Three polarized electrons on a sphere around a monopole

Three polarized electrons move on a continuous sphere of radius R = 0.5 bohr, pierced evenly by eight flux quanta (all Landau levels, no Zeeman term). In units of R and ħ²/mR², and with kinetic momenta π, H = Σ½πᵢ² + ΣV over three pairs, with V = 0.5/r along the chord r. E is the lowest level with L = 7.

Bounds are rounded outwards (lower ones down, upper ones up). Gaps come from the printed numbers.

Shells l = 4, 5, 6, 7, … have energies 2, 7, 13, 20, … This symmetry first occurs in the configuration (4)³, and has 1, 3, 4, 4, 1, 9, 4, … multiplets at kinetic energies 6, 11, 16, 17, 21, 22, 24, … So r ≤ 2 gives E ≥ 6 + 3 × 0.25 = 6.75.

In Legendre polynomials 1/r = ΣPₖ and r = 4/3 − (4/5)P₁ − (4/21)P₂ − (4/45)P₃ − (4/77)P₄ − … By exchange symmetry and angular momentum J, that state and the first of some other symmetries have these numbers of pairs.
pair | J | ⟨1/r⟩ = ⟨P₀⟩ + ⟨P₁⟩ + … | ⟨r⟩ | L = 7 | L = 6 | L = 5 | L = 4
(4)², antisymmetric | 1 | 1 − 19/25 + 119/275 − 49/275 + 7/143 + … = 228/425 | 3024/1615 | 0 | 0 | 13/15 | 11/30
(4)², antisymmetric | 3 | 1 − 14/25 + 334/3025 + 191/3025 − 73/1573 + … ≈ 0.57654 | 1.7568 | 85/99 | 4/11 | 14/55 | 686/495
(4)², antisymmetric | 5 | 1 − 1/5 − 133/605 + 49/605 + 581/20449 + … ≈ 0.67882 | 1.5269 | 64/117 | 25/13 | 10/13 | 5/18
(4)², antisymmetric | 7 | 1 + 8/25 − 392/3025 − 392/3025 − 784/20449 + … ≈ 1.0171 | 1.1157 | 228/143 | 102/143 | 476/429 | 32/33
For L = 7, first order is 6 + 0.5 × (0.4950 + 0.3713 + 1.6217), so E ≤ 7.244. Bazley's V ≥ Π(ΠV⁻¹Π)⁻¹Π, with Π projecting on this configuration, puts 1/⟨r⟩ for ⟨1/r⟩, giving 6 + 0.5 × (0.4887 + 0.3582 + 1.4291) ≈ 7.138. The untouched levels start at 11, so E ≥ 7.138.

Projecting V + c on all products under a kinetic cut leaves the others above cut − 3c. For example 1/(V + 17.9) ≈ 0.0544 − 0.00134P₁ − 0.00125P₂ − 0.00117P₃ − … Against Rayleigh–Ritz there, relative to the Coulomb shift 1.24:
cut | multiplets | c | lower | upper | gap | time
17 | 8 | 3.2 | 7.2298 | 7.2368 | 0.56% | 20 ms
24 | 22 | 5.5 | 7.2329 | 7.2357 | 0.23% | 50 ms
33 | 49 | 8.5 | 7.2340 | 7.2355 | 0.12% | 0.14 s
43 | 103 | 11.9 | 7.23455 | 7.23531 | 0.061% | 0.35 s
61 | 224 | 17.9 | 7.23487 | 7.23522 | 0.028% | 14 s (with set-up for all rows)
At the last cut c = 0 would give 7.23213. Altogether 7.23487 ≤ E ≤ 7.23522. In the trial state's main configurations, the projected (and trial) state has weight 0.999 (0.999) in (4)³ and 0.001 (0.001) in (4)²(5), and its pairs average P₁ ≈ −0.041 (−0.041), P₂ ≈ −0.077 (−0.077) and P₃ ≈ −0.039 (−0.039).

The same method encloses those other symmetries' lowest levels.
symmetry | first in | first order | lowest level | against E
L = 6 | (4)³ | 6 + 0.5 × (0.2097 + 1.3054 + 0.7255) ≈ 7.120 | [7.11395, 7.11424] | 0.12063 to 0.12127 below
L = 5 | (4)³ | 6 + 0.5 × (0.4649 + 0.1468 + 0.5222 + 1.1285) ≈ 7.131 | [7.12464, 7.12509] | 0.10978 to 0.11058 below
L = 4 | (4)³ | 6 + 0.5 × (0.1967 + 0.7990 + 0.1886 + 0.9863) ≈ 7.085 | [7.07915, 7.07961] | 0.15526 to 0.15607 below